The magnetization curve of the spin-3/2 Heisenberg sawtooth chain

Each cell n ∈ ℤ has spins aₙ and bₙ of length 3/2 (ħ = 1), and

H = H₀ − h Sᶻ_total, with H₀ = Σₙ [aₙ·bₙ + bₙ·aₙ₊₁ + 1.5 aₙ·aₙ₊₁].

Bound M, the ground state's Sᶻ per cell, for h ≥ 0.

Bounds on energies, M and h are rounded outwards (lower ones down, upper ones up). Widths come from the printed bounds.

Let e(h) be the ground-state energy per cell. At h = 6, the translates of

K = a₁·b₁ + b₁·a₂ + 1.5 a₁·a₂ − 3 aᶻ₁ − 3 aᶻ₂ − 6 bᶻ₁

add up to H. The lowest sectors of K begin at −11.954 for total Sᶻ = ½ (12 states), −14.625 for 3/2 (10), −14.625 for 5/2 (6) and −13.125 for 7/2 (3). So e(6) ≥ −14.625.

Below, L ≤ e comes in the same way from clusters of up to five spins, with the best added operator that cancels between translates. These are separate certificates, which are not printed, and L(6) = −14.046 improves on the bound from K. A matrix-product state with ⟨H₀⟩ ≤ ε and magnetization m (both rounded safely) gives e ≤ U = ε − hm, rounded up. Reversing all spins shows that M ≥ 0 for h > 0. A ground state at h is a trial state at h′, so (h′ − h)M ≤ U(h) − L(h′), and the best h′ on each side gives the last column. A cluster certificate proves M = 3 for h > 12.001.

h | ε | m | U | L | proved M
0 | −5.2685 | 0.1417 | −5.2685 | −5.444 | within ±1.20
1 | −5.1317 | 1.1149 | −6.2466 | −6.459 | 0.80 to 1.46
2 | −4.823 | 1.322 | −7.467 | −7.712 | 1.01 to 1.60
3 | −4.4087 | 1.5 | −8.9087 | −9.151 | 1.22 to 1.67
4 | −4.4087 | 1.5 | −10.4087 | −10.655 | 1.34 to 1.82
5 | −3.4691 | 1.7104 | −12.0211 | −12.247 | 1.43 to 2.00
6 | −2.5678 | 1.8742 | −13.813 | −14.046 | 1.57 to 2.15
7 | −1.4901 | 2.04 | −15.7701 | −16.016 | 1.76 to 2.33
8 | −0.2283 | 2.2082 | −17.8939 | −18.111 | 1.92 to 2.46
9 | 1.22 | 2.3786 | −20.1874 | −20.43 | 2.08 to 2.61
10 | 2.8753 | 2.5528 | −22.6527 | −22.797 | 2.27 to 2.74
11 | 4.7309 | 2.7295 | −25.2936 | −25.459 | 2.49 to 2.84
12 | 7.87501 | 3 | −28.12499 | −28.12501 | 2.66 to 3
13 | 7.875 | 3 | −31.125 | −31.125 | 3

The trial states stay at m ≈ 3/2 (1/2 of saturation) from h = 3 to 4, but with U − L up to 0.2463 there, M is held only loosely. The trial state at h = 3 has, averaged over n, ⟨aᶻₙ⟩ = 0.033, ⟨bᶻₙ⟩ = 1.467, ⟨aₙ·bₙ⟩ = −0.154, ⟨bₙ·aₙ₊₁⟩ = −0.154 and ⟨aₙ·aₙ₊₁⟩ = −2.734.

At h = 4, the rows 2 and 6 give (−7.712 + 10.4087)/2 ≤ M ≤ (−10.4087 + 14.046)/2. That interval depends on the cluster (a run of sites in the order a₁, b₁, a₂, …) as follows.

best of up to three clusters of each length, by the sum of both L | L(2) | L(6) | M(4) | width, as a part of saturation | time
a₁b₁a₂ | −8.62501 | −14.625 | 0.89 to 2.11 | 41% | 0.09 s
a₁…b₂ | −8.62501 | −14.62501 | 0.89 to 2.11 | 41% | 0.3 s
first table (up to 5 spins) | −7.712 | −14.046 | 1.34 to 1.82 | 16% | 4 s

The rounded table can't prove an exactly flat plateau, but it limits how wide one can be. A state of magnetization M has ⟨H₀⟩ ≥ L + hM for every row of the first table. To be a ground state it must lie at or below every trial energy, which is possible only between the fields listed here for chosen values of M.

M | ⟨H₀⟩ ≥ | lowest h | highest h
0 | −5.444 | 0 | (−5.1317 + 5.444)/1.1149 ≤ 0.29
1 | −5.444 | 0 | (−4.823 + 5.444)/(1.322 − 1) ≤ 1.93
3/2 | −4.651 | (−4.651 + 5.1317)/(1.5 − 1.1149) ≥ 1.24 | (−2.5678 + 4.651)/(1.8742 − 1.5) ≤ 5.57
2 | −2.016 | (−2.016 + 3.4691)/(2 − 1.7104) ≥ 5.01 | (1.22 + 2.016)/(2.3786 − 2) ≤ 8.55